BC¹⁰⁺ at a bond length of 8, lowest δ state: a lower bound from the local energy, built term by term

An electron moves around two fixed nuclei on the z axis: A, of charge 6, at z = −4, and B, of charge 5, at z = 4. Its distances are a from A and b from B. E is the lowest level with angular momentum 2 about the z axis. In atomic units, without the constant Coulomb energy between A and B,
  H = −∇²/2 + V, with V = −6/a − 5/b.
A large variational calculation gives E ≈ −2.61841 (computed), and the continuum for this symmetry starts at 0. The task is to prove a lower bound without a basis set.

The configurations are |a − b| ≤ 8 ≤ a + b. Let c = (a² + b² − 64)/(2ab), the cosine of the angle between the directions to A and B. The lowest state is unique and has no nodes beyond those that its symmetry forces, so it is χ times a function of a and b, where χ = (x + iy)². As ∇²χ = 0, ∇²(χf) = χΔf, where Δf = ∇²f + 2∇χ·∇f/χ. Then
  |∇a|² = 1, |∇b|² = 1, ∇a·∇b = c, Δa = 6/a, Δb = 6/b.

The local energy of φ = χ exp(−S) is
  W = Hφ/φ = V + ΔS/2 − |∇S|²/2.
For any state ψ of this form, integration by parts gives ⟨ψ|H − W|ψ⟩ = ∫|∇ψ − ψ∇φ/φ|²/2 ≥ 0, so E ≥ inf W (Barta's inequality). Here S must be finite inside the region. It may have cusps, but no kink across a surface, which would add a delta function to W. W is concave in the coefficients of S, so optimizing them is a convex problem with one constraint for each configuration, and only a few constraints are active. Adding a multiple of f to S changes W at the rate Δf/2 − ∇S·∇f. It can raise the best bound by at most its coefficient times the sum of these rates, weighted by the active constraints' Lagrange multipliers. Limits are for ε → 0⁺. Where W diverges, the constraint is that its leading coefficient is not negative, and the rates are those of that coefficient. The rates use the printed coefficients. Multipliers and optimized values are only computed. The multipliers add up to 1, apart from those where W diverges, and negligible ones are left out. “Proved” means that W ≥ the bound, with its denominators cleared, was verified rigorously for all configurations by Bernstein subdivision. Proved bounds are rounded down, and the gaps and their percentages come from the bounds and E as printed.

Start with S = αa + βb, for which
  W = 3(α − 2)/a + (3β − 5)/b − α²/2 − β²/2 − αβc.
With β = 1.67 and α = 2, E ≥ −6.8 is proved, which leaves a gap of 4.2 to the computed E.
At the optimum, the active constraints are:
  (1) a = 10, b = 2 (on the axis, on the side of B): W = −0.5α² − αβ − 0.5β² + 0.3α + 1.5β − 3.1, multiplier 1
  (2) a = ε, b = 8 + ε (at A): εW → 3α − 6, multiplier 1.1
  (3) a = 8 + ε, b = ε (at B): εW → 3β − 5, multiplier 0.72
Constraint (1) lies on a = 8 + b, where
  W = (3β − 5)/b − (α + β)²/2 + 3(α − 2)/(8 + b).

Each new term comes from a scan of simple ones, with constants sized from the variational wave function. Every candidate in turn is added, with all the coefficients roughly optimized, and one is picked by how much of the gap it closes, with a penalty for a long Δf. The other candidates shown are sampled afterwards, favouring those that gain, but leaving out any that beat it or nearly tie. Pairs of the candidates shown are tried too, though some may be skipped. A pair is kept only if it looks clearly better than those tried that include the term picked and have no tiny coefficient. The search also tries dropping a term that it added earlier, or changing any constant in it. These tries are reported only when they are adopted.

Round 1. About 20 candidates are tried for a term γf, including these:
  f = ln(10 + a + b), Δf = 6/(a(10 + a + b)) + 6/(b(10 + a + b)) − 2(1 + c)/(10 + a + b)².
  f = (a − b)², Δf = 28 − 12a/b − 12b/a − 4c.
  f = a/(10 + b), Δf = 6/(a(10 + b)) − 6a/(b(10 + b)²) − 2c/(10 + b)² + 2a/(10 + b)³.
  f = ab, Δf = 6a/b + 6b/a + 2c. It makes ε²W → −2γ² at a = 1/ε + 8, b = 1/ε, so γ = 0.
With all the coefficients optimized again:
  f | rates at (1), (2), (3) | weighted sum | best γ | bound
  ln(10 + a + b) | −0.26, 0.17, 0.17 | 0.049 | no gain (meaning under about 1% of what is left to gain)
  (a − b)² | −19, −48, −48 | −110 | −0.054 | −2.71
  a/(10 + b) | −0.13, 0.17, −0.24 | −0.12 | −28 | −4.45
Keep (a − b)², so that S = αa + βb + γ(a − b)².
With γ = −0.054, β = 0.81 and α = 1.28, E ≥ −2.713 is proved, which leaves a gap of 0.095.
At the optimum, the active constraints are:
  (1) a = 1.47, b = 8.08 (on the side of A): multiplier 0.98
  (2) a = 8.8, b = 0.8 (on the axis, on the side of B): multiplier 0.02

Round 2. About 19 candidates are tried for a term δf, including these:
  f = b/(5 + a), Δf = 6/(b(5 + a)) − 6b/(a(5 + a)²) − 2c/(5 + a)² + 2b/(5 + a)³.
  f = 1/(a + b), Δf = −6/(a(a + b)²) − 6/(b(a + b)²) + 4(1 + c)/(a + b)³.
  f = b²/(20 + b), Δf = 14/(20 + b) − 10b/(20 + b)² + 2b²/(20 + b)³.
  f = (a − b)⁴, Δf = 24(a − b)³/a − 24(a − b)³/b + 24(1 − c)(a − b)².
  f = a/(3 + b), Δf = 6/(a(3 + b)) − 6a/(b(3 + b)²) − 2c/(3 + b)² + 2a/(3 + b)³.
  f = a²/(2 + a), Δf = 14/(2 + a) − 10a/(2 + a)² + 2a²/(2 + a)³.
One more from the sample is left out, because its weighted sum of rates is unreliable.
With all the coefficients optimized again:
  f | rates at (1), (2) | weighted sum | best δ | bound
  b/(5 + a) | 0.018, 0.12 | 0.020 | 0.97 | −2.695
  1/(a + b) | 0.0024, 0.0055 | 0.0025 | 2.5 | −2.701
  b²/(20 + b) | 0.011, 0.17 | 0.014 | no gain
  (a − b)⁴ | 390, −7000 | 240 | 0.00022 | −2.655
  a/(3 + b) | 0.0030, −1.4 | −0.025 | −0.13 | −2.707
  a²/(2 + a) | 0.12, −1.7 | 0.084 | 0.11 | −2.700
Keep (a − b)⁴, so that S = αa + βb + γ(a − b)² + δ(a − b)⁴.
With δ = 0.00022, γ = −0.079, β = 0.88 and α = 1.202, E ≥ −2.656 is proved, which leaves a gap of 0.038.
At the optimum, the active constraints are:
  (1) a = 1.66, b = 7.93 (on the side of A): multiplier 0.904
  (2) a = 0.8, b = 8.8 (on the axis, on the side of A): multiplier 0.09
  (3) a = 8.8, b = 0.8 (on the axis, on the side of B): multiplier 0.006
Constraint (2) lies on a = b − 8, where
  W = (3β + 48γ + 6144δ − 5)/b − (α + β)²/2 + 3(α − 16γ − 2048δ − 2)/(b − 8).

Round 3. About 18 candidates are tried for a term ηf, including these:
  f = a²/(5 + a), Δf = 14/(5 + a) − 10a/(5 + a)² + 2a²/(5 + a)³.
  f = ln(3 + a + b), Δf = 6/(a(3 + a + b)) + 6/(b(3 + a + b)) − 2(1 + c)/(3 + a + b)².
  f = b/(2 + a), Δf = 6/(b(2 + a)) − 6b/(a(2 + a)²) − 2c/(2 + a)² + 2b/(2 + a)³.
  f = ln(5 + a), Δf = 6/(a(5 + a)) − 1/(5 + a)².
  f = a/(3 + b).
  f = 1/(a + b).
One more from the sample is left out, because its weighted sum of rates is unreliable.
With all the coefficients optimized again:
  f | rates at (1), (2), (3) | weighted sum | best η | bound
  a²/(5 + a) | 0.0082, 0.56, −1.5 | 0.049 | 0.038 | −2.654
  ln(3 + a + b) | −0.0088, −0.018, −0.018 | −0.0097 | −1.1 | −2.647
  b/(2 + a) | 0.30, −2.2, 0.16 | 0.074 | no gain
  ln(5 + a) | −0.038, 0.27, −0.13 | −0.011 | −0.36 | −2.654
  a/(3 + b) | −0.017, 0.14, −1.4 | −0.011 | −0.23 | −2.654
  1/(a + b) | 0.0027, 0.0053, 0.0053 | 0.0029 | 2.6 | −2.649
Keep ln(3 + a + b), so that S = αa + βb + γ(a − b)² + δ(a − b)⁴ + η ln(3 + a + b).
With η = −1.1, δ = 0.00022, γ = −0.079, β = 0.968 and α = 1.287, E ≥ −2.649 is proved, which leaves a gap of 0.031.
The search went further, but those steps are left out, as each gained little or was not proved.

In all, S = 1.287a + 0.968b − 0.079(a − b)² + 0.00022(a − b)⁴ − 1.1 ln(3 + a + b)
gives E ≥ −2.649. The gap is 0.73% of the first one, and 1.2% of the binding energy. Optimized, all the terms give −2.647, and leaving out one that was added earlier would give:
  without (a − b)²: −2.84
  without (a − b)⁴: −2.700